Density-matrix bounds for HPSe as Se–P–H bends, (8e, 7o)

The model geometry is Cs, with these bond lengths in Å: P–Se 2.07; P–H 1.45. Angle: H–P–Se 101°. From there the angle Se–P–H is set to θ = 75°, 90°, 105°, 120°, 135°, 150°, 165° and 180°. At each point H is the Coulomb Hamiltonian of 8 electrons in the 7 natural orbitals of a ¹A′ CASSCF/cc-pVDZ solution, with 21 inner orbitals (16 a′, 5 a″) kept full. This finite model is defined by its integrals in double precision, and its lower bounds say nothing about the continuum.

Orbitals at 105° (Cs labels; main atomic weights):
1 (a′): mainly s; P 3s 70%, Se 4p 14%
2 (a′): σ(P–H); P 3p 56%, H 1s 40%
3 (a′): σ(P–Se); Se 4p 49%, P 3p 42%
4 (a″): π(P–Se); Se 4p 57%, P 3p 42%
5 (a″): π*(P–Se); P 3p 57%, Se 4p 42%
6 (a′): σ*(P–Se); P 3p 42%, Se 4p 38%
7 (a′): σ*(P–H); H 1s 48%, P 3p 43%

E(θ) is H's lowest singlet eigenvalue, in millihartree (mEh) from −2741.113 hartree. The correlation energy will mean its depth below the restricted Hartree–Fock solution of H that is reached from Φ, the closed-shell determinant of these orbitals with most weight in that state. How do the lower bounds hold up along this path, and do MP2 or coupled cluster fall below them?

Energy bounds are rounded outwards (lower ones down, upper ones up), and MP2, CCSD and CCSD(T) energies towards E. The bounds' gaps, and the percentages that follow, come from the printed numbers.

⟨H⟩ is linear in the one- and two-electron density matrices (the moments), so its minimum under conditions that every state obeys is a lower bound, here certified in interval arithmetic. The minimizing moments are called the optimum. With annihilators a, occupations n = a†a and their total N, ⟨B†B⟩ ≥ 0 for any linear combination B of monomials aa (D), a†a† (Q) or a†a (G). For aaa (T1) or a†aa (T2), the three-electron terms cancel in ⟨B†B + BB†⟩ ≥ 0. The moments are spin-invariant, and obey the sum rules ⟨X(N − 8)⟩ = ⟨XS_z⟩ = 0 for X = 1 or a†a.

Full CI gives the trial state Ψ (¹A′), which is numerically exact, so the gaps below are the lower bounds' own slack.
θ | natural occupations | weight of Φ | correlation energy | E ≤
75° | 1.99 1.97 1.97 1.89 0.12 0.04 0.03 | 0.91 | 75.2 | −48.567
90° | 1.99 1.97 1.97 1.89 0.12 0.04 0.03 | 0.91 | 72.7 | −68.837
105° | 1.99 1.97 1.97 1.89 0.12 0.03 0.03 | 0.91 | 71.6 | −72.266
120° | 1.99 1.97 1.97 1.89 0.12 0.04 0.03 | 0.91 | 72.5 | −62.213
135° | 1.98 1.97 1.96 1.89 0.12 0.05 0.03 | 0.91 | 74.7 | −40.607
150° | 1.98 1.96 1.96 1.89 0.12 0.06 0.02 | 0.90 | 77.6 | −9.104
165° | 1.98 1.95 1.95 1.89 0.12 0.08 0.02 | 0.90 | 79.7 | 29.142
180° | 1.98 1.96 1.92 1.89 0.12 0.11 0.01 | 0.88 | 74.1 | 58.717

Lower bounds, with each gap as a share of the correlation energy:
θ | DQ | DQG | DQG+T1 | DQG+T1+T2
75° | −257 (277%) | −57.75 (12%) | −52.22 (4.9%) | −48.884 (0.42%)
90° | −242.7 (239%) | −77.70 (12%) | −72.42 (4.9%) | −69.105 (0.37%)
105° | −238.3 (232%) | −81.28 (13%) | −76.17 (5.5%) | −72.526 (0.36%)
120° | −248.1 (256%) | −71.32 (13%) | −66.27 (5.6%) | −62.495 (0.39%)
135° | −248 (278%) | −50.00 (13%) | −44.94 (5.8%) | −40.952 (0.46%)
150° | −232 (287%) | −18.90 (13%) | −13.92 (6.2%) | −9.543 (0.57%)
165° | −200 (288%) | 18.85 (13%) | 23.88 (6.6%) | 28.584 (0.70%)
180° | −133.6 (260%) | 47.83 (15%) | 52.58 (8.3%) | 58.031 (0.93%)
mean seconds | 0.07 | 0.1 | 0.3 | 1.9

Next is the DQG optimum, uncertified. An eigenvalue is the least value of a condition's mean square over B with coefficients of norm 1 (– if above −10⁻⁵).
θ | DQG gap | largest difference from Ψ's occupations | T1 eigenvalue | T2 eigenvalue | gap closed by T1
75° | 9.183 | 0.025 | −0.0087 | −0.013 | 60%
90° | 8.863 | 0.025 | −0.0084 | −0.013 | 60%
105° | 9.014 | 0.025 | −0.0080 | −0.012 | 57%
120° | 9.107 | 0.026 | −0.0075 | −0.012 | 55%
135° | 9.393 | 0.028 | −0.0084 | −0.013 | 54%
150° | 9.796 | 0.030 | −0.010 | −0.013 | 51%
165° | 10.292 | 0.031 | −0.012 | −0.015 | 49%
180° | 10.887 | 0.049 | −0.013 | −0.032 | 44%

At 105°, Ψ has the leading weights |2222000⟩ 0.913, |2220200⟩ 0.044, |2211110⟩ 0.014 (digits are occupations of that point's natural orbitals, in order). The DQG optimum violates T2, for example on orbitals 1 [mainly s], 2 [σ(P–H)], 6 [σ*(P–Se)] and 7 [σ*(P–H)]. Take B₁ = a†₇↓a₇↑a₁↓ and B₂ = a†₆↓a₇↑a₂↓ (braces are anticommutators).
rounded mean of | Ψ | DQG
{B₁†, B₁} = n₁↓n₇↑(1−n₇↓) + (1−n₁↓)(1−n₇↑)n₇↓ = n₇↓ + n₁↓n₇↑ − n₁↓n₇↓ − n₇↑n₇↓ | 0.0017 | 0.0000
{B₂†, B₂} = n₂↓(1−n₆↓)n₇↑ + (1−n₂↓)n₆↓(1−n₇↑) | 0.0033 | −0.0003
{B₁†, B₂} = −[n₇↑ + (1−n₇↑)]a†₁↓a†₆↓a₇↓a₂↓ = −a†₁↓a†₆↓a₇↓a₂↓ | −0.0010 | −0.0026
The last column's −0.0003 for B₂ is already impossible, and the cross term makes it worse. For B = B₁ + B₂, ⟨B†B + BB†⟩ = 0.0000 − 0.0003 − 2×0.0026 = −0.0055, against 0.0030 in Ψ. Alone, this 2×2 block gives E ≥ −80.86, closing 4.7% of the gap.

That optimum also violates T1, for example on orbitals 1 [mainly s], 2 [σ(P–H)], 3 [σ(P–Se)], 6 [σ*(P–Se)] and 7 [σ*(P–H)]. Take B₁ = a₆↑a₃↑a₁↑ and B₂ = a₇↑a₃↑a₂↑.
rounded mean of | Ψ | DQG
{B₁†, B₁} = n₁↑n₃↑n₆↑ + (1−n₁↑)(1−n₃↑)(1−n₆↑) = 1 − n₁↑ − n₃↑ − n₆↑ + n₁↑n₃↑ + n₁↑n₆↑ + n₃↑n₆↑ | 0.0022 | 0.0009
{B₂†, B₂} = n₂↑n₃↑n₇↑ + (1−n₂↑)(1−n₃↑)(1−n₇↑) | 0.0014 | −0.0001
{B₁†, B₂} = [n₃↑ + (1−n₃↑)]a†₁↑a†₆↑a₇↑a₂↑ = a†₁↑a†₆↑a₇↑a₂↑ | 0.0010 | 0.0026
The last column's −0.0001 for B₂ is already impossible, and the cross term makes it worse. For B = B₁ − B₂, ⟨B†B + BB†⟩ = 0.0009 − 0.0001 − 2×0.0026 = −0.0044, against 0.0016 in Ψ. Alone, this 2×2 block gives E ≥ −81.00, closing 3.1% of the gap.

At 180°, where the DQG gap is largest in mEh, Ψ has the leading weights |2222000⟩ 0.880, |2220020⟩ 0.038, |2202200⟩ 0.033. The DQG optimum violates T1, for example on orbitals 2 [σ(P–Se, P–H)] and 5, 7 [σ*(P–Se, P–H)]. For B = a₇↑a₅↑a₂↑, {B†, B} = n₂↑n₅↑n₇↑ + (1−n₂↑)(1−n₅↑)(1−n₇↑) = 1 − n₂↑ − n₅↑ − n₇↑ + n₂↑n₅↑ + n₂↑n₇↑ + n₅↑n₇↑ has the mean 0.001 in Ψ, but −0.004 in that optimum. Alone, this inequality gives E ≥ 48.38, closing 5.1% of the gap.

That optimum also violates T2, for example on orbitals 2 [σ(P–Se, P–H)], 3 [P 3pπ] and 5 [σ*(P–Se, P–H)]. Take B₁ = a†₅↓a₃↑a₂↑ and B₂ = a†₃↓a₅↑a₂↑.
rounded mean of | Ψ | DQG
{B₁†, B₁} = n₂↑n₃↑(1−n₅↓) + (1−n₂↑)(1−n₃↑)n₅↓ = n₅↓ + n₂↑n₃↑ − n₂↑n₅↓ − n₃↑n₅↓ | 0.9267 | 0.9156
{B₂†, B₂} = n₂↑(1−n₃↓)n₅↑ + (1−n₂↑)n₃↓(1−n₅↑) | 0.0420 | 0.0505
{B₁†, B₂} = −[n₂↑ + (1−n₂↑)]a†₃↑a†₃↓a₅↓a₅↑ = −a†₃↑a†₃↓a₅↓a₅↑ | 0.1806 | 0.2217
In the last column the cross term's size exceeds the Cauchy–Schwarz limit √(0.9156×0.0505) = 0.2150. For B = B₁ − 4B₂, ⟨B†B + BB†⟩ = 0.9156 + 16×0.0505 − 8×0.2217 = −0.0500, against 0.1539 in Ψ. Alone, this 2×2 block gives E ≥ 47.89, closing 0.6% of the gap.

MP2, CCSD (iterated from the CISD amplitudes) and CCSD(T) are floating-point values for the same H, on the restricted Hartree–Fock solution that Φ relaxes to.
θ | HOMO–LUMO gap (hartree) | MP2 | CCSD | CCSD(T)
75° | 0.40 | −29.8 | −47.37 | −48.08
90° | 0.40 | −49.6 | −67.78 | −68.38
105° | 0.40 | −52.9 | −71.25 | −71.81
120° | 0.38 | −43.0 | −61.15 | −61.72
135° | 0.36 | −21.0 | −39.33 | −40.07
150° | 0.34 | 12.0 | −7.57 | −8.50
165° | 0.32 | 52.8 | 30.93 | 29.84
180° | 0.30 | 83.3 | 61.3 | 59.80
All the values shown lie above the upper bounds, and so above E.

One point's lower bound and another's upper bound enclose E(180°) − E(105°), which the trial energies put at 130.983.
conditions | at least | at most | width over that
DQG | 47.83 − (−72.266) = 120.096 | 58.717 − (−81.28) = 139.997 | 15%
DQG+T1 | 52.58 − (−72.266) = 124.846 | 58.717 − (−76.17) = 134.887 | 7.7%
DQG+T1+T2 | 58.031 − (−72.266) = 130.297 | 58.717 − (−72.526) = 131.243 | 0.72%
DQG+T1+T2 proves that 105° is the lowest of these points in this orbital space, whereas DQG+T1 cannot rule out 90°.